Delsarte–Yudin bounds for 27 axes on ℝP⁵ with the flat-topped repulsion exp(−(r/0.8)⁸)

N = 27 undirected axes in ℝ⁶ act as classical particles. Two at an angle θ have the distance r = sin θ. The energy E sums exp(−(r/0.8)⁸) over all 351 pairs, and E₀ is its minimum. Particles may coincide.

Bounds are rounded outwards (lower ones down, upper ones up). Gaps and the slack on the trial come from the printed bounds.

Write exp(−(r/0.8)⁸) as f(t), with t = cos²θ. The zonal polynomials of ℝP⁵ are P₁ = (6t − 1)/5, P₂ = (80t² − 48t + 3)/35, P₃ = (112t³ − 120t² + 30t − 1)/21, P₄ = (2304t⁴ − 3584t³ + 1680t² − 240t + 5)/165, P₅ = (5632t⁵ − 11520t⁴ + 8064t³ − 2240t² + 210t − 3)/143, … By the addition theorem, each structure factor S_k = 1 + (2/27) Σ_pairs P_k(t) is a sum of squares. For h = Σ c_k P_k,
E = 364.5 c₀ − 13.5 h(1) + Σ_pairs (f − h) + 13.5 Σ_(k≥1) c_k S_k,
so E₀ ≥ 364.5 c₀ − 13.5 h(1) if h ≤ f and c₁, c₂, … ≥ 0. Numerically f = 0.149 + 1.09 P₁ + 0.460 P₂ − 0.959 P₃ − 0.0799 P₄ + 0.521 P₅ − 0.101 P₆ + … The negative P₃ term rules out h = f.

Linear programs find h, and interval arithmetic proves h ≤ f. The dual optimum (uncertified) gives a particle w partners at each contact point t, and its first negative S_k shows the least degree worth trying next.
degree | t (w) with w ≥ 0.01 | f(t) | lower bound | next S_k ≤ −0.002 (k ≤ 14) | seconds
1 | 0.135 (26) | 0.036 | 12.40 | S₂ = −0.49 | 0.03
2 | 0.125 (25.7), 1 (0.29) | 0.03, 1 | 14.40 | – | 0.04

The best of 300 descents puts the particles on 22 sites, to within r = 0.02: 5 sites holding 2 and 17 sites holding 1. Between sites t runs from 0.0003 to 0.203. Its S_k start 0.089, 0.17, 2.6, 0.71, 1.5, 1.5. Its verified energy gives 14.40 ≤ E₀ ≤ 16.91. Relative to the upper bound, the gap is 27% at degree 1 and 15% at 2.

A short certificate is exactly
h = 0.076 + 0.61 P₁ + 0.31 P₂,
with h ≤ f proved on 10 subintervals. It has h(1) = 0.996 against f(1) = 1, so E₀ ≥ 14.25. Its slack on the trial is 2.66. From unrounded values, the S_k supply 54.9% of that, including S₁ (27.6%) and S₂ (27.3%). The table shares out the rest, assigning the trial's pairs to the nearest local minimum of f − h.
t | P₁, P₂ | f | h | pairs | share of slack
0.125 | −0.05, −0.05 | 0.030 | 0.030 | 346 | 44.3%
1 | 1, 1 | 1.000 | 0.996 | 5 | 0.8%

The same h gives E₀ ≥ 0.038N² − 0.498N for every N.
N | lower | trial's sites × occupancy | upper
25 | 11.30 | 3×2 + 19×1 | 13.40
26 | 12.74 | 4×2 + 18×1 | 15.14
27 | 14.25 | 5×2 + 17×1 | 16.91
28 | 15.84 | 6×2 + 16×1 | 18.71
29 | 17.51 | 7×2 + 15×1 | 20.54

Must particles come close? If all pairs have r ≥ r₀, h ≤ f is only needed there, and degree 14 gives E ≥ 15.12 for r₀ = 0.3, E ≥ 15.87 for r₀ = 0.4 and E ≥ 17.17 for r₀ = 0.5. The last exceeds the upper bound, so every ground state has a pair with r < 0.5.